Energy bounds for the spin-½ Heisenberg chain with Fibonacci bonds

An infinite chain has spins Sₙ of length ½ (ħ = 1). A bond of type A adds 0.25 Sₙ·Sₙ₊₁ to H, and one of type B adds Sₙ·Sₙ₊₁. The letters are those of the infinite word that A → AB, B → A generates. Bound the ground-state energy per site, e.

Bounds are rounded outwards (lower ones down, upper ones up). Gaps come from the printed bounds.

The word begins ABAABABAABAABABAABABAABA. The letter counts transform by [[1, 1], [1, 0]], with leading eigenvalue (1 + √5)/2, so A and B have frequencies (−1 + √5)/2 and (3 − √5)/2. Counting longer words in the substituted ones gives theirs likewise. Share each term equally among the windows of three spins that hold it. H is the sum of the windows' operators, so e is at least the mean of their lowest levels.

bonds | frequency | operator | lowest level
AA | −2 + √5 | 0.125 S₁·S₂ + 0.125 S₂·S₃ | −0.125
AB | (3 − √5)/2 | 0.125 S₁·S₂ + 0.5 S₂·S₃ | −(5 + 2√13)/32 ≈ −0.3816
BA | (3 − √5)/2 | 0.5 S₁·S₂ + 0.125 S₂·S₃ | −(5 + 2√13)/32 ≈ −0.3816

So e ≥ −0.3211.

On four spins equal shares give −0.3253. Shares may depend on the word, if they still add up along the chain. These optimized and rounded ones do better:

bonds | frequency | operator | lowest level
AAB | −2 + √5 | 0.25 S₂·S₃ + 0.5 S₃·S₄ | −(3 + 2√3)/16 ≈ −0.4040
ABA | (3 − √5)/2 | 0 | 0
BAA | −2 + √5 | 0.5 S₁·S₂ + 0.25 S₂·S₃ | −(3 + 2√3)/16 ≈ −0.4040
BAB | (7 − 3√5)/2 | 0.5 S₁·S₂ + 0.25 S₂·S₃ + 0.5 S₃·S₄ | −(5 + 2√13)/16 ≈ −0.7632

So e ≥ −0.3021.

On five spins equal shares give −0.3145. These optimized and rounded ones do better:

bonds | frequency | operator | lowest level
AABA | −2 + √5 | 0.05 S₂·S₃ + 0.25 S₃·S₄ + 0.05 S₄·S₅ | −(7 + 2√19)/80 ≈ −0.19647
ABAA | −2 + √5 | 0.05 S₁·S₂ + 0.25 S₂·S₃ + 0.05 S₃·S₄ | −(7 + 2√19)/80 ≈ −0.19647
ABAB | (7 − 3√5)/2 | 0.05 S₁·S₂ + 0.45 S₂·S₃ + 0.1 S₃·S₄ + 0.05 S₄·S₅ | −0.38041
BAAB | −2 + √5 | 0.25 S₁·S₂ + 0.15 S₂·S₃ + 0.15 S₃·S₄ + 0.25 S₄·S₅ | −0.41518
BABA | (7 − 3√5)/2 | 0.05 S₁·S₂ + 0.05 S₂·S₃ + 0.45 S₃·S₄ + 0.05 S₄·S₅ | −0.37712

So e ≥ −0.3013.

From above, cut the chain into blocks in symmetrized ground states, so that cut bonds average to zero. For example, open blocks have ground energies −0.188 for A, −0.750 for B, −0.948 for AAB, −0.808 for ABA and −1.506 for BAB. Optimized cuts give e ≤ −0.286 for blocks of up to 2 spins, −0.2929 for 4, −0.2944 for 6, −0.2953 for 8, −0.2953 for 10, −0.2953 for 12 and −0.2957 for 14. With up to six, the main blocks are BAABA (33% of the spins), BAAB (28%) and ABAAB (21%). After 15 substitutions A and B become blocks of 1597 and 987 spins that tile the chain with the frequencies of A and B. On them, matrix-product states of bond dimension 16 have energies of at most −472.71 and −292.49, so the mean energy over the mean length gives e ≤ −0.29609.

In the optimized lower bounds below, each window may pass to the next any operator on their common spins, which can beat the shares printed above. A gap is the distance to −0.29609, as a fraction of |e| ≈ 0.29609.

spins | words | equal shares | gap | optimized | gap | time
3 | 3 | −0.3211 | 8.4% | −0.3211 | 8.4% | 0.08 s
4 | 4 | −0.3253 | 9.9% | −0.3021 | 2.0% | 0.2 s
5 | 5 | −0.3145 | 6.2% | −0.3006 | 1.5% | 0.3 s
6 | 6 | −0.314 | 6.0% | −0.2972 | 0.37% | 0.4 s
7 | 7 | −0.310 | 4.7% | −0.29699 | 0.30% | 0.8 s
8 | 8 | −0.309 | 4.4% | −0.29698 | 0.30% | 3 s

Hence −0.29698 ≤ e ≤ −0.29609. The lower bound comes from the optimized windows of eight spins in this table, by a separate certificate that is not printed.